A one-dimensional mixture of four Bose gases and one Fermi gas with contact repulsion

Spinless particles fill an infinite line, with ħ = 1, total density 1 and pair potentials λc δ(x − x′). We bound the ground-state energy per particle, E, at λ = 0.02, 0.1, 1 and 2.

Species | Density | Mass | c with A | c with B | c with C | c with D | c with E
A (boson) | 0.1 | 1 | 4 | 2 | 1 | 2 | 0
B (boson) | 0.6 | 1 | 2 | 6 | 5 | 0 | 0
C (boson) | 0.1 | 2 | 1 | 5 | 8 | 2 | 1
D (boson) | 0.1 | 2 | 2 | 0 | 2 | 3 | 5
E (fermion) | 0.1 | 1.25 | 0 | 0 | 1 | 5 | –

Bounds on E and e(γ) are rounded outwards (lower ones down, upper ones up). Gaps come from the printed numbers.

A Lieb–Liniger gas of density n, inverse mass μ and coupling g has the energy density μn³e(γ)/2, with γ = g/(μn). Here e rises from γ at weak coupling to π²/3, and is enclosed from its integral equation, at the unrounded γ. The lowest state of any symmetry is bosonic, so this is a lower bound for any set of species that share μ and g. Split H into such pieces, where the μ's of those that hold a species add to at most its 1/mass, and the g's of those that hold a pair to at most its λc. The pieces' energies add to a lower bound. Like fermions never meet, so their coupling counts as ∞.

λ | Piece | n | μ | g | γ | e(γ) ≥ | Energy
0.02 | ABC | 0.8 | 0.1 | 0.02 | 0.250 | 0.20097 | 0.005145
0.02 | CDE | 0.3 | 0.025 | 0.02 | 2.67 | 1.2606 | 0.000425
0.02 | AB | 0.7 | 0.53 | 0.02 | 0.0539 | 0.048784 | 0.004434
0.02 | AD | 0.2 | 0.37 | 0.04 | 0.541 | 0.39059 | 0.000578
0.02 | BC | 0.7 | 0.37 | 0.08 | 0.309 | 0.24216 | 0.015366
0.02 | C | 0.1 | 0.005 | 0.04 | 80.0 | 3.1314 | 0.000008
0.02 | E | 0.1 | 0.775 | ∞ | ∞ | 3.2898 | 0.001275
So E ≥ 0.02723. Unused coupling: CD 0.02, DE 0.08.
0.1 | ABC | 0.8 | 0.13 | 0.1 | 0.962 | 0.6201 | 0.02064
0.1 | AB | 0.7 | 0.34 | 0.1 | 0.420 | 0.3159 | 0.01842
0.1 | AD | 0.2 | 0.37 | 0.182 | 2.46 | 1.199 | 0.00177
0.1 | BC | 0.7 | 0.369 | 0.35 | 1.36 | 0.8016 | 0.05073
0.1 | DE | 0.2 | 0.13 | 0.118 | 4.54 | 1.688 | 0.00088
0.1 | A | 0.1 | 0.16 | 0.018 | 1.13 | 0.6988 | 0.00006
0.1 | B | 0.6 | 0.161 | 0.05 | 0.518 | 0.3767 | 0.00655
0.1 | C | 0.1 | 0.001 | 0.35 | 3500 | 3.286 | 2×10⁻⁶
0.1 | E | 0.1 | 0.67 | ∞ | ∞ | 3.289 | 0.00110
So E ≥ 0.1001. Unused coupling: AD 0.018, BC 0.05, CD 0.2, CE 0.1, DE 0.382.
1 | ABC | 0.8 | 0.19 | 1 | 6.58 | 1.992 | 0.0969
1 | AB | 0.7 | 0.27 | 1 | 5.29 | 1.815 | 0.0840
1 | AD | 0.2 | 0.19 | 1 | 26.3 | 2.844 | 0.0022
1 | BC | 0.7 | 0.31 | 2.6 | 12.0 | 2.433 | 0.1294
1 | DE | 0.2 | 0.31 | 1.98 | 31.9 | 2.915 | 0.0036
1 | A | 0.1 | 0.35 | 1 | 28.6 | 2.875 | 0.0005
1 | B | 0.6 | 0.23 | 1.4 | 10.1 | 2.320 | 0.0576
1 | E | 0.1 | 0.49 | ∞ | ∞ | 3.289 | 0.0008
So E ≥ 0.375. Unused coupling: AD 1, BC 1.4, CC 4.4, CD 2, CE 1, DD 0.02, DE 3.02.
2 | ABC | 0.8 | 0.24 | 2 | 10.4 | 2.339 | 0.1437
2 | AB | 0.7 | 0.31 | 2 | 9.22 | 2.252 | 0.1197
2 | AD | 0.2 | 0.27 | 3 | 55.6 | 3.065 | 0.0033
2 | BC | 0.7 | 0.26 | 5.3 | 29.1 | 2.882 | 0.1285
2 | DE | 0.2 | 0.229 | 3 | 65.5 | 3.098 | 0.0028
2 | A | 0.1 | 0.18 | 1 | 55.6 | 3.065 | 0.0003
2 | B | 0.6 | 0.19 | 2.7 | 23.7 | 2.800 | 0.0575
2 | E | 0.1 | 0.571 | ∞ | ∞ | 3.289 | 0.0009
So E ≥ 0.456. Unused coupling: AD 1, BC 2.7, CC 8.7, CD 4, CE 2, DE 7.

From above, a group of species shares one Lieb–Liniger wavefunction, with μ averaged over its particles and g over its pairs. Groups that overlap are independent, and add the mean field λc n n′ for each two of their species. Separate domains divide the line; n is then the density inside one, and its energy is weighted by its share.

λ | Group | Domain (share) | n | μ | g | γ | e(γ) ≤ | Energy
0.02 | AD | 1 (1) | 0.2 | 0.75 | 0.055 | 0.367 | 0.28109 | 0.000843
0.02 | BC | 1 (1) | 0.7 | 13/14 | 142/1225 | 0.178 | 0.14844 | 0.023639
0.02 | E | 1 (1) | 0.1 | 0.8 | ∞ | ∞ | 3.2899 | 0.001316
Mean field adds 0.004200, so E ≤ 0.03000.
0.1 | AD | 1 (1) | 0.2 | 0.75 | 0.275 | 1.83 | 0.9911 | 0.00297
0.1 | BC | 1 (1) | 0.7 | 13/14 | 142/245 | 0.892 | 0.5850 | 0.09316
0.1 | E | 1 (1) | 0.1 | 0.8 | ∞ | ∞ | 3.290 | 0.00132
Mean field adds 0.02100, so E ≤ 0.1185.
1 | A | 1 (0.19) | 10/19 | 1 | 4 | 7.60 | 2.107 | 0.0292
1 | C | 1 (0.19) | 10/19 | 0.5 | 8 | 30.4 | 2.899 | 0.0201
1 | B | 2 (0.81) | 20/27 | 1 | 6 | 8.10 | 2.156 | 0.3549
1 | DE | 2 (0.81) | 20/81 | 0.65 | ∞ | ∞ | 3.290 | 0.0130
Mean field adds 0.0526, so E ≤ 0.470.
2 | A | 1 (0.2) | 0.5 | 1 | 8 | 16.0 | 2.609 | 0.0326
2 | C | 1 (0.2) | 0.5 | 0.5 | 16 | 64.0 | 3.094 | 0.0193
2 | B | 2 (0.8) | 0.75 | 1 | 12 | 16.0 | 2.609 | 0.4403
2 | DE | 2 (0.8) | 0.25 | 0.65 | ∞ | ∞ | 3.290 | 0.0134
Mean field adds 0.1000, so E ≤ 0.606.

Method | λ = 0.02 | λ = 0.1 | λ = 1 | λ = 2
E ≥, pieces of one species (0.04 s per λ) | 0.01989 | 0.0722 | 0.253 | 0.298
E ≥, pieces of up to two species (0.1 s) | 0.02648 | 0.0995 | 0.374 | 0.452
E ≥, pieces of up to three species (0.1 s) | 0.02723 | 0.1001 | 0.375 | 0.456
E ≥, pieces of up to four species (0.1 s) | 0.02723 | 0.1001 | 0.375 | 0.456
E ≥, pieces of up to five species (0.2 s) | 0.02723 | 0.1001 | 0.375 | 0.456
E ≤, all independent | 0.03050 | 0.1253 | 0.784 | 1.359
E ≤, one group | 1.44755 | 1.4476 | 1.448 | 1.448
E ≤, all apart | 0.07060 | 0.2326 | 0.877 | 1.085
E ≤, best grouping | 0.03000 | 0.1185 | 0.470 | 0.606
best gap/upper bound | 9.2% | 16% | 20% | 25%